The one-dimensional soft-Coulomb model of H₄⁺

Three electrons on a continuous line repel by w(r) = 1/√(r² + 0.25), in atomic units. Fixed nuclei of charges 1, 1, 1 and 1 at x = −3.25, −0.25, 1.75 and 3.25 attract each with v(x) = −1/√((x + 3.25)² + 0.25) − 1/√((x + 0.25)² + 0.25) − 1/√((x − 1.75)² + 0.25) − 1/√((x − 3.25)² + 0.25). E is the lowest doublet, and E′ the lowest quartet. Nuclear repulsion is not included.

Bounds, including those on v and orbital energies, are rounded outwards (lower ones down, upper ones up). Gaps come from the printed numbers.

Cutting the line at ±9 with Neumann conditions can only lower E, and v ≥ −0.501 outside. With one, two or three electrons out there, their repulsion dropped and the rest bounded as below, the energy is at least −4.704 − 0.501 = −5.205, −2.740 − 2 × 0.501 = −3.742 or −3 × 0.501 = −1.503. So a lower bound for |x| < 9 holds on the whole line, up to −5.205.

At the nuclei, v(−3.25) = −2 − 1/√9.25 − 1/√25.25 − 1/√42.5 = −2.681, v(−0.25) = −1/√9.25 − 2 − 1/√4.25 − 1/√12.5 = −3.097, v(1.75) = −1/√25.25 − 1/√4.25 − 2 − 1/√2.5 = −3.317 and v(3.25) = −1/√42.5 − 1/√12.5 − 1/√2.5 − 2 = −3.069. Inside the cuts, orbitals 1 to 4 have energies of at least −2.740, −2.310, −1.919, −1.731. Dropping w gives E ≥ −2 × 2.740 − 2.310 = −7.790.

A preliminary trial state gives E ≤ −6.1. Bazley's inequality w ≥ P[P(w + c)⁻¹P]⁻¹P − c holds for any projection P and shift c > 0. If P keeps the orbital products with energy under the cutoff −6.1 + 3c, all others stay at or above −6.1, and a finite matrix gives the bound. Projected singly, the pairs in the orbitals (1,1,2), even or odd under exchange, would trade means for harmonic means:
pair | number | ⟨w⟩ | 1/⟨1/(w + 0.2)⟩ − 0.2
(1,1) even | 1 | 1.035 | 0.812
(1,2) odd | 1.5 | 0.699 − 0.229 ≈ 0.470 | 0.413
(1,2) even | 0.5 | 0.699 + 0.229 ≈ 0.928 | 0.696
First order is about −7.790 + 1.035 + 1.5 × 0.470 + 0.5 × 0.928 ≈ −5.586. The cutoff −5.5 keeps 38 doublets and gives −6.128. The best trial state's main configurations in the first eight orbitals have these uncertified weights.
orbitals | energy | in that matrix's lowest state | in the best trial state
(1,1,3) | −2 × 2.740 − 1.919 = −7.399 | 0.6067 | 0.5829
(1,1,2) | −2 × 2.740 − 2.310 = −7.790 | 0.1535 | 0.1366
(1,1,4) | −2 × 2.740 − 1.731 = −7.211 | 0.1006 | 0.1009
(2,2,3) | −2 × 2.310 − 1.919 = −6.539 | 0.0527 | 0.0663
(1,3,4) | −2.740 − 1.919 − 1.731 = −6.390 | 0.0375 | 0.0446
(1,2,4) | −2.740 − 2.310 − 1.731 = −6.781 | 0.0158 | 0.0187
(1,2,3) | −2.740 − 2.310 − 1.919 = −6.969 | 0.0068 | 0.0098
all others | – | 0.0264 | 0.0402

Rayleigh–Ritz with walls at ±9 gives upper bounds, and gaps are relative to w's effect, 1.68.
c | cutoff | Neumann states | lower | upper | gap | time
0.2 | −5.5 | 38 | −6.128 | −6.097 | 1.8% | 70 ms
0.5 | −4.6 | 98 | −6.119 | −6.107 | 0.71% | 90 ms
1 | −3.1 | 291 | −6.1137 | −6.1091 | 0.27% | 0.17 s
2 | −0.1 | 1056 | −6.1114 | −6.1100 | 0.083% | 2.0 s
So −6.1114 ≤ E ≤ −6.1100. Removing electrons in turn (the least spin is lowest, by Lieb–Mattis) leaves H₄²⁺ in [−4.70323, −4.70321], costing 1.40677 to 1.40819, then H₄³⁺ in [−2.73996, −2.73995], costing 1.96325 to 1.96328.

The same method encloses the other state.
state | bound without w (inside the cuts) | main orbitals and weight | lower | upper | minus E
lowest quartet | −6.969 | (1,2,3), 84% | −5.96629 | −5.96609 | [0.14371, 0.14531]

Moving the four nuclei gives:
spacings | nuclear repulsion | that plus E | E′ − E
2, 1, 0.5 | 4.0378 | [−4.0879, −4.0818] | [0.8862, 0.8957]
2.5, 1.5, 1 | 2.7584 | [−4.1837, −4.1782] | [0.3743, 0.3811]
3, 2, 1.5 | 2.08157 | [−4.0299, −4.0284] | [0.14371, 0.14531]
3.5, 2.5, 2 | 1.6719 | [−3.8729, −3.8711] | [0.05096, 0.05287]
4.5, 3.5, 3 | 1.2015 | [−3.66975, −3.66944] | [0.00550, 0.00588]
So along this path the total has a local minimum between (2, 1, 0.5) and (3, 2, 1.5).